A one-dimensional mixture of two Bose gases and two Fermi gases with contact repulsion

Spinless particles fill an infinite line, with ħ = 1, total density 1 and pair potentials λc δ(x − x′). We bound the ground-state energy per particle, E, at λ = 0.02, 0.2, 1 and 10.

Species | Density | Mass | c with A | c with B | c with C | c with D
A (boson) | 0.3 | 1 | 4 | 4 | 2 | 1
B (boson) | 0.5 | 2 | 4 | 4 | 2 | 0
C (fermion) | 0.1 | 5 | 2 | 2 | – | 1
D (fermion) | 0.1 | 1 | 1 | 0 | 1 | –

Bounds on E and e(γ) are rounded outwards (lower ones down, upper ones up). Gaps come from the printed numbers.

A Lieb–Liniger gas of density n, inverse mass μ and coupling g has the energy density μn³e(γ)/2, with γ = g/(μn). Here e rises from γ at weak coupling to π²/3, and is enclosed from its integral equation, at the unrounded γ. The lowest state of any symmetry is bosonic, so this is a lower bound for any set of species that share μ and g. Split H into such pieces, where the μ's of those that hold a species add to at most its 1/mass, and the g's of those that hold a pair to at most its λc. The pieces' energies add to a lower bound. Like fermions never meet, so their coupling counts as ∞.

λ | Piece | n | μ | g | γ | e(γ) ≥ | Energy
0.02 | ABC | 0.9 | 0.188 | 0.04 | 0.236 | 0.19122 | 0.013104
0.02 | AB | 0.8 | 0.312 | 0.04 | 0.160 | 0.13468 | 0.010757
0.02 | CD | 0.2 | 0.0117 | 0.02 | 8.55 | 2.1963 | 0.000103
0.02 | C | 0.1 | 0.0003 | ∞ | ∞ | 3.2898 | 5×10⁻⁷
0.02 | D | 0.1 | 0.9883 | ∞ | ∞ | 3.2898 | 0.001626
So E ≥ 0.02559. Unused coupling: AD 0.02.
0.2 | ABC | 0.9 | 0.2 | 0.4 | 2.22 | 1.1249 | 0.08201
0.2 | AB | 0.8 | 0.3 | 0.4 | 1.67 | 0.92835 | 0.07130
0.2 | D | 0.1 | 1 | ∞ | ∞ | 3.2898 | 0.00164
So E ≥ 0.1549. Unused coupling: AD 0.2, CD 0.2.
1 | ABC | 0.9 | 0.2 | 1.75 | 9.72 | 2.290 | 0.1669
1 | AB | 0.8 | 0.3 | 1.9 | 7.92 | 2.138 | 0.1642
1 | AD | 0.4 | 0.5 | 0.33 | 1.65 | 0.9218 | 0.0147
1 | D | 0.1 | 0.5 | ∞ | ∞ | 3.289 | 0.0008
So E ≥ 0.346. Unused coupling: AA 0.02, AB 0.35, AC 0.25, AD 0.67, BB 0.35, BC 0.25, CD 1.
10 | ABC | 0.9 | 0.2 | 15 | 83.3 | 3.137 | 0.2287
10 | AB | 0.8 | 0.3 | 18 | 75.0 | 3.121 | 0.2397
10 | AD | 0.4 | 0.5 | 7 | 35.0 | 2.945 | 0.0471
10 | D | 0.1 | 0.5 | ∞ | ∞ | 3.289 | 0.0008
So E ≥ 0.516. Unused coupling: AB 7, AC 5, AD 3, BB 7, BC 5, CD 10.

From above, a group of species shares one Lieb–Liniger wavefunction, with μ averaged over its particles and g over its pairs. Groups that overlap are independent, and add the mean field λc n n′ for each two of their species. Separate domains divide the line; n is then the density inside one, and its energy is weighted by its share.

λ | Group | Domain (share) | n | μ | g | γ | e(γ) ≤ | Energy
0.02 | AB | 1 (1) | 0.8 | 11/16 | 0.08 | 0.145 | 0.1233 | 0.021701
0.02 | C | 1 (1) | 0.1 | 0.2 | ∞ | ∞ | 3.290 | 0.000329
0.02 | D | 1 (1) | 0.1 | 1 | ∞ | ∞ | 3.290 | 0.001645
Mean field adds 0.004000, so E ≤ 0.02768.
0.2 | A | 1 (0.42) | 5/7 | 1 | 0.8 | 1.12 | 0.6966 | 0.05331
0.2 | C | 1 (0.42) | 5/21 | 0.2 | ∞ | ∞ | 3.290 | 0.00187
0.2 | B | 2 (0.58) | 25/29 | 0.5 | 0.8 | 1.86 | 0.9993 | 0.09283
0.2 | D | 2 (0.58) | 5/29 | 1 | ∞ | ∞ | 3.290 | 0.00489
Mean field adds 0.02857, so E ≤ 0.1815.
1 | A | 1 (0.36) | 5/6 | 1 | 4 | 4.80 | 1.736 | 0.1808
1 | B | 2 (0.54) | 25/27 | 0.5 | 4 | 8.64 | 2.205 | 0.2363
1 | D | 2 (0.54) | 5/27 | 1 | ∞ | ∞ | 3.290 | 0.0056
1 | C | 3 (0.1) | 1 | 0.2 | ∞ | ∞ | 3.290 | 0.0329
So E ≤ 0.456.
10 | A | 1 (0.39) | 10/13 | 1 | 40 | 52.0 | 3.052 | 0.2709
10 | B | 2 (0.53) | 50/53 | 0.5 | 40 | 84.8 | 3.141 | 0.3494
10 | D | 2 (0.53) | 10/53 | 1 | ∞ | ∞ | 3.290 | 0.0059
10 | C | 3 (0.08) | 1.25 | 0.2 | ∞ | ∞ | 3.290 | 0.0514
So E ≤ 0.678.

Method | λ = 0.02 | λ = 0.2 | λ = 1 | λ = 10
E ≥, pieces of one species (0.04 s per λ) | 0.01265 | 0.0628 | 0.117 | 0.145
E ≥, pieces of up to two species (0.08 s) | 0.02312 | 0.1371 | 0.305 | 0.451
E ≥, pieces of up to three species (0.1 s) | 0.02559 | 0.1549 | 0.346 | 0.516
E ≥, pieces of up to four species (0.1 s) | 0.02559 | 0.1549 | 0.346 | 0.516
E ≤, all independent | 0.02866 | 0.2229 | 0.918 | 8.146
E ≤, one group | 1.10211 | 1.1022 | 1.103 | 1.103
E ≤, all apart | 0.07154 | 0.3009 | 0.659 | 0.976
E ≤, best grouping | 0.02768 | 0.1815 | 0.456 | 0.678
best gap/upper bound | 7.6% | 15% | 24% | 24%